Delsarte–Yudin bounds for 46 particles on the sphere S⁶ with the Riesz repulsion 1/r²

N = 46 classical particles lie on the unit sphere in ℝ⁷, and r is the chord between two. The energy E sums 1/r² over all 1035 pairs, and E₀ is its minimum.

Bounds are rounded outwards (lower ones down, upper ones up). Gaps come from the printed bounds.

With t = x·y = 1 − r²/2, a pair has f(t) = 1/(2 − 2t). The zonal polynomials of S⁶ are P₁ = t, P₂ = (7t² − 1)/6, P₃ = (3t³ − t)/2, P₄ = (33t⁴ − 18t² + 1)/16, P₅ = (143t⁵ − 110t³ + 15t)/48, … By the addition theorem, each structure factor S_k = 1 + (1/23) Σ_pairs P_k(t) is a sum of squares. For h = Σ c_k P_k,
E = 1058 c₀ − 23 h(1) + Σ_pairs (f − h) + 23 Σ_(k≥1) c_k S_k,
so E₀ ≥ 1058 c₀ − 23 h(1) if h ≤ f and c₁, c₂, … ≥ 0.

Where should h touch f? The uniform moments are ⟨t^j⟩ = 0, 1/7, 0, 1/21, 0, … If S₁ to S_m vanished, a particle's 45 partners would have Σ t^j = 46⟨t^j⟩ − 1 = −1, 39/7, −1, 25/21, −1, … up to j = m. Rule m, the Gauss or Radau quadrature for these sums, puts w partners at each root t of a polynomial. As f's derivatives are nonnegative, its Hermite interpolant there is an h ≤ f. Each has c_k ≥ 0, and proves E₀ ≥ 23 Σ w f. The last column is the rule's own 1 + Σ w P_(m+1)(t), which no real configuration can make negative. All entries are calculated from the unrounded t and w.
m | polynomial | t (w) | f(t) | lower bound | S_(m+1)
1 | 45t + 1 | −0.022 (45) | 0.4891 | 506.2 | −6.5
2 | (t + 1)(77t − 8) | −1 (5.14), 0.104 (39.86) | 0.2500, 0.5580 | 541.0 | −6.1
3 | 133t² + 21t − 16 | −0.435 (18.91), 0.277 (26.09) | 0.3485, 0.6913 | 566.41 | −0.75
4 | (t + 1)(72t² + 5t − 8) | −1 (0.61), −0.370 (20.47), 0.300 (23.92) | 0.2500, 0.3650, 0.7147 | 568.51 | 0.91
At m = 5, 33t³ + 63t² + 3t − 7 has a root outside (−1, 1). Rule 4 has S₆ = 3.1, S₇ = −0.017, S₈ = 0.80, S₉ = 0.59, S₁₀ = 1.9.

For an explicit h of degree 4, round the nodes to −1, −0.4, −0.4, 0.3, 0.3 (doubled where h is tangent). Calculated unrounded and shown to 5 decimals, f's divided differences are
order 0: 0.25, 0.35714, 0.35714, 0.71429, 0.71429
order 1: 0.17857, 0.2551, 0.5102, 1.02041
order 2: 0.12755, 0.36443, 0.72886
order 3: 0.18222, 0.52062
order 4: 0.26031
h = 0.25 + 0.17857(t + 1) + 0.12755(t + 1)(t + 0.4) + 0.18222(t + 1)(t + 0.4)² + 0.26031(t + 1)(t + 0.4)²(t − 0.3)
= 0.49625 + 0.49875t + 0.56487t² + 0.57268t³ + 0.26031t⁴
= 0.58934 + 0.68964 P₁ + 0.60588 P₂ + 0.38179 P₃ + 0.12621 P₄.
Here f − h = (t + 1)(t + 0.4)²(t − 0.3)² f⁽⁵⁾(ξ)/120 ≥ 0, h(1) = 2.39286 and E₀ ≥ 568.4.

Rule 4 violates S₇ ≥ 0. Linear programs go further, with h ≤ f proved in interval arithmetic.
degree | k > 4 held at S_k ≈ 0 | nearest shells t (w) with w ≥ 0.01, uncertified | lower bound | next S_k ≤ −0.002 (k ≤ 18) | seconds
7 | 7 | −0.997 (0.62), −0.37 (20.47), 0.3 (23.91) | 568.51 | – | 0.03

The best of 1000 numerical descents has, numerically, 3 kinds of site (24 + 18 + 4), with t from −1 to 0.373. Its verified energy gives 568.51 ≤ E₀ ≤ 569.65. Random positions average 646.88, so the correlation energy (the amount that the upper bound saves) is 77.23. Relative to the correlation energy, the gap is 82% at degree 1, 37% at 2, 4.2% at 3, 1.5% at 4 and 1.5% at 7.

Of the remaining gap of 1.14, Σ (f − h) supplies 54.5% (all shares are uncertified, and from unrounded values). Here the trial's pairs are assigned to the relaxed optimum's nearest shell in t:
r | partners, relaxed | partners, trial | share of gap
1.183 | 23.9 | 24.09 | 37.4%
1.655 | 20.5 | 20.52 | 17.1%
1.999 | 0.62 | 0.39 | under 0.1%
The S_k supply 45.5%. Forbidding P_k at degree 7 adds the last column to the relative gap. A 0 means zero within the solvers' tolerance.
k | c_k | relaxed S_k | trial S_k | share of gap | loss
1 | 0.689 | 0 | 0 | 0% | 300%
2 | 0.608 | 0 | 0.0015 | 1.8% | 78%
3 | 0.382 | 0 | 0.0031 | 2.4% | 31%
4 | 0.133 | 0 | 0.12 | 32.7% | 2.7%
5 | 0 | 0.91 | 1.1 | 0% | 0
6 | 0 | 3.1 | 2.4 | 0% | 0
7 | 0.00875 | 0 | 0.48 | 8.6% | 0.0045%

No slack term can exceed the gap, so a ground state has every r ≥ 0.58 (by interval bounds on the last f − h; the trial's least is 1.120) and S₁ ≤ 1.14/(23c₁) ≤ 0.072, or |Σx| ≤ 1.9.